Temple and Schur bounds for Fe₄ as a sulfide-bridged cubane

All 4 sites are Fe³⁺ (s = 5/2). H = Σ J Sᵢ·Sⱼ over 6 bonds (model values, cm⁻¹):
J = 450 on 2–3
J = 400 on 1–2, 2–4
J = 250 on 1–3, 1–4
J = 200 on 3–4
Bound E(S), the lowest energy of total spin S, and find the ground state's spin.

Bounds are rounded outwards (lower ones down, upper ones up), and the squared elements w and the terms of Schur's sum are rounded up. Errors and differences come from the printed numbers.

With S(…) summing spins, H is H₀ = 200 S₃·S₄ + 250 S₁·S(3,4) + 400 S(1,3,4)·S₂ plus V = 50 S₂·S₃. If S(3,4) and S(1,3,4) have spins a and b, H₀ has Kambe's levels ε = −25 a(a+1) − 75 b(b+1) + 200 S(S+1) − 4593.75. Also 50 S₂·S₃ ≥ −50×(5/2)×(5/2 + 1) = −437.5.

By Weyl, a sector's nth level is at least its nth ε − 437.5; ρ is this bound for n = 2. Its first Kambe state has ⟨H⟩ = η ≥ E, where each bond of V adds J × projection factors × the dot product of the groups it joins. V's squared elements w to other states follow from 6j symbols, and only nonzero ones are listed. Temple gives E ≥ η − Σw/(ρ − η) if η < ρ. The Schur complement gives E ≥ L if L < ρ and Σ w/(ε − 437.5 − L) ≤ η − L.

S = 1, 15 multiplets: (a, b) = (5, 7/2) at ε = −6125, (4, 7/2) at −5875, (3, 7/2) at −5675, (5, 5/2) at −5600, …
  η = −6125 + 50×(37/63)×(−45/4) = −90375/14, between −6455.36 and −6455.35, and ρ = −6312.5.
  To (4, 7/2) at −5875: w = 50²×100/49 < 5103
  To (5, 5/2) at −5600: w = 50²×75/98 < 1914
  To (4, 5/2) at −5350: w = 50²×275/294 < 2339
  Temple: E ≥ −6455.36 − 9356/142.85 ≥ −6520.9.
  Schur: L = −6491.5 works, as 5103/179 + 1914/454 + 2339/704 ≤ 28.51 + 4.22 + 3.33 = 36.06 ≤ 36.14.

S = 0, 6 multiplets: (a, b) = (5, 5/2) at ε = −6000, (4, 5/2) at −5750, (3, 5/2) at −5550, (2, 5/2) at −5400, …
  η = −6000 + 50×(6/7)×(−35/4) = −6375, and ρ = −6187.5.
  To (4, 5/2) at −5750: w = 50²×275/144 < 4775
  Temple: E ≥ −6375 − 4775/187.5 ≥ −6400.5.
  Schur: L = −6397.8 works, as 4775/210.3 ≤ 22.71 ≤ 22.8.

S = 2, 21 multiplets: (a, b) = (5, 9/2) at ε = −6000, (4, 9/2) at −5750, (3, 9/2) at −5550, (2, 9/2) at −5400, …
  η = −6000 + 50×(46/99)×(−55/4) = −56875/9, between −6319.45 and −6319.44, and ρ = −6187.5.
  To (4, 9/2) at −5750: w = 50²×2275/1296 < 4389
  To (5, 7/2) at −5325: w = 50²×455/324 < 3511
  To (4, 7/2) at −5075: w = 50²×455/324 < 3511
  Temple: E ≥ −6319.45 − 11411/131.94 ≥ −6406.0.
  Schur: L = −6355.7 works, as 4389/168.2 + 3511/593.2 + 3511/843.2 ≤ 26.1 + 5.92 + 4.17 = 36.19 ≤ 36.25.

Diagonalization certifies −6475.5450 ≤ E(1) ≤ −6475.5449. Errors from that upper end, relative to η − E ≈ −6455.35 + 6475.5449 = 20.1949, with Schur and Ritz keeping the lowest Kambe states exactly:
  Weyl: ≥ −6562.5 (431%)
  Temple: ≥ −6520.9 (225%)
  1 state: ≥ −6491.5 (79%), ≤ −6455.35 (100%)
  2 states: ≥ −6477.8 (11%), ≤ −6469.7 (29%)
  3 states: ≥ −6477.2 (8.2%), ≤ −6470.6 (24%)
  5 states: ≥ −6475.83 (1.4%), ≤ −6474.1 (7.2%)
  9 states: ≥ −6475.5530 (0.040%), ≤ −6475.506 (0.19%)
  14 states: ≥ −6475.5450 (<0.01%), ≤ −6475.5449 (<0.01%)
Second-order perturbation theory, −6455.35 − 5103/250 − 1914/525 − 2339/775 ≈ −6482.4, is too low by 34% of η − E.

For other spins Weyl gives E(3) ≥ −6062.5 from (5, 11/2), E(4) ≥ −5437.5 from (5, 13/2), E(5) ≥ −4562.5 from (5, 15/2), and no less for the rest. So S = 1 is lowest, by between −6397.8 + 6475.5449 = 77.7449 and −6375 + 6475.545 = 100.545 cm⁻¹.